Where are the electrons of Th⁴⁴⁺?

Th⁴⁴⁺ (palladium-like thorium) has 46 electrons and a fixed nucleus, with H = Σᵢ(−½∇ᵢ² − 90/rᵢ) + W (continuum, nonrelativistic, atomic units), where W sums 1/rᵢⱼ over 1035 pairs. Let n count the electrons within R of the nucleus. Bound ⟨n⟩ in an exact ground state, of energy E, for R = 0.022, 0.076, 0.22 and 0.53 bohr.

Bounds are rounded outwards (lower ones down, upper ones up). The gap and percentages come from the printed numbers.

The Hartree–Fock determinant [Kr] 4d¹⁰ ¹S gives E ≤ −23142. So for any number t, a lower bound L on H + tn gives, in the ground state, t⟨n⟩ ≥ L − E ≥ L + 23142. Smearing the 46 electrons to Gaussians of width s lowers their repulsion, and their difference from a screening charge (charges q shaped like exp(−r²/a²)) has a positive Coulomb energy. Dropping that square gives Onsager's inequality W ≥ Σᵢu(rᵢ) − D, with u(r) = maxₛ[Σq erf(r/√(a² + s²))/r − 1/(√(2π)s)] and D = ΣΣqq′/√(π(a² + a′²)). That leaves independent electrons, whose lowest levels we add up. At t = 0, (q, a) = (1.6, 0.016), (5.4, 0.044), (16.2, 0.11), (22.7, 0.29) gives D ≤ 5243.95 (the unrounded sum of self-energies near 63.8, 264, 952, 709 and cross terms near 208, 263, 141, 833, 472, 1338). At a few radii, with one term for each Gaussian and the smeared electron's self-energy last, adding the terms as rounded:

r | best s | u(r) | screened charge 90 − ru
0.01 | 0.012 | 83 + 131 + 165 + 88 − 33 = 434 | 85.7
0.02 | 0.014 | 65 + 124 + 163 + 88 − 28 = 412 | 81.8
0.05 | 0.023 | 31.6 + 91.3 + 152.5 + 87.2 − 17.3 = 345.3 | 72.7
0.1 | 0.037 | 16.0 + 53.2 + 125.9 + 84.3 − 10.8 = 268.6 | 63.1
0.2 | 0.066 | 8.0 + 27.0 + 78.8 + 74.7 − 6.0 = 182.5 | 53.5
0.5 | 0.17 | 3.20 + 10.80 + 32.38 + 43.79 − 2.35 = 87.82 | 46.1
1 | 0.42 | 1.60 + 5.40 + 16.18 + 22.57 − 0.95 = 44.80 | 45.2

Lower bounds on the filled levels of −½∇² − 90/r + u are 1s² −3631.25, 2s² −693.95, 2p⁶ −675.19, 3s² −229.35, 3p⁶ −220.13, 3d¹⁰ −202.60, 4s² −103.22, 4p⁶ −98.93, 4d¹⁰ −91.04, so E ≥ −18217.44 − 5243.95 ≥ −23462. That gap, 320 or 1.4% of the upper bound's size, gets divided by t, so t can't be small, while a large t distorts the atom.

The term tn is a barrier of radius R for t > 0, which bounds the count from below, and a well for t < 0, which bounds it from above. The screening is refitted each time. The table has the best t tried from a round series, and, if that gives information, a smaller and a larger one.

R | t | L | count
0.022 | 700 | −22135 | ≥ 1.4
0.022 | 1500 | −20756 | ≥ 1.5
0.022 | 3000 | −18628 | ≥ 1.5
0.022 | −700 | −24910 | ≤ 2.6
0.022 | −1500 | −26734 | ≤ 2.4
0.022 | −3000 | −30817 | ≤ 2.6
0.076 | 150 | −22010 | ≥ 7.5
0.076 | 300 | −20686 | ≥ 8.1
0.076 | 700 | −17984 | ≥ 7.3
0.076 | −150 | −25054 | ≤ 12.8
0.076 | −300 | −26808 | ≤ 12.3
0.076 | −700 | −32417 | ≤ 13.3
0.22 | 70 | −21550 | ≥ 22.7
0.22 | 150 | −19569 | ≥ 23.8
0.22 | 300 | −17332 | ≥ 19.3
0.22 | −30 | −24318 | ≤ 39.2
0.22 | −70 | −25535 | ≤ 34.2
0.22 | −150 | −28452 | ≤ 35.4
0.53 | 20 | −22566 | ≥ 28.8
0.53 | 50 | −21297 | ≥ 36.9
0.53 | 100 | −19671 | ≥ 34.7
0.53 | −1000 | −69386 | ≤ 46.3 (no information)

For the barrier of height 300 and radius 0.076, (q, a) = (1.7, 0.017), (4.3, 0.046), (16.4, 0.12), (23.3, 0.3) gives D ≤ 4746.92 and, per electron, the lower bounds 1s² −3370.06, 2s² −552.83, 2p⁶ −494.34, 3s² −205.93, 3p⁶ −195.67, 3d¹⁰ −191.96, 4s² −96.80, 4p⁶ −92.78, 4d¹⁰ −87.08, so H + tn ≥ −15938.38 − 4746.92 ≥ −20686. Hence ⟨n⟩ ≥ (−20686 + 23142)/300 ≥ 8.1.

For the well of depth 300 and radius 0.076, (q, a) = (1.7, 0.016), (7.4, 0.047), (14.6, 0.1), (22.3, 0.27) gives D ≤ 5901.35 and, per electron, the lower bounds 1s² −3886.52, 2p⁶ −888.72, 2s² −872.65, 3s² −243.25, 3d¹⁰ −235.09, 3p⁶ −232.39, 4s² −106.45, 4p⁶ −101.96, 4d¹⁰ −99.90, so H + tn ≥ −20906.06 − 5901.35 ≥ −26808. Hence ⟨n⟩ ≤ (−26808 + 23142)/(−300) ≤ 12.3.

Taking the best rows, and that the count lies between 0 and 46:

R | subshells with ⟨r⟩ < R | determinant's count | certified count | enclosed charge 90 − ⟨n⟩
0.022 | 1s | 2.0 | 1.5 to 2.4 | 87.6 to 88.5
0.076 | 1s 2s 2p | 10.0 | 8.1 to 12.3 | 77.7 to 81.9
0.22 | 1s 2s 2p 3s 3p 3d | 27.9 | 23.8 to 34.2 | 55.8 to 66.2
0.53 | 1s 2s 2p 3s 3p 3d 4s 4p 4d | 45.0 | 36.9 to 46.0 | 44.0 to 53.1

The intervals span 45%, 42%, 37% and 20% of the determinant's counts. On average at most 9.1 electrons lie beyond 0.53 bohr.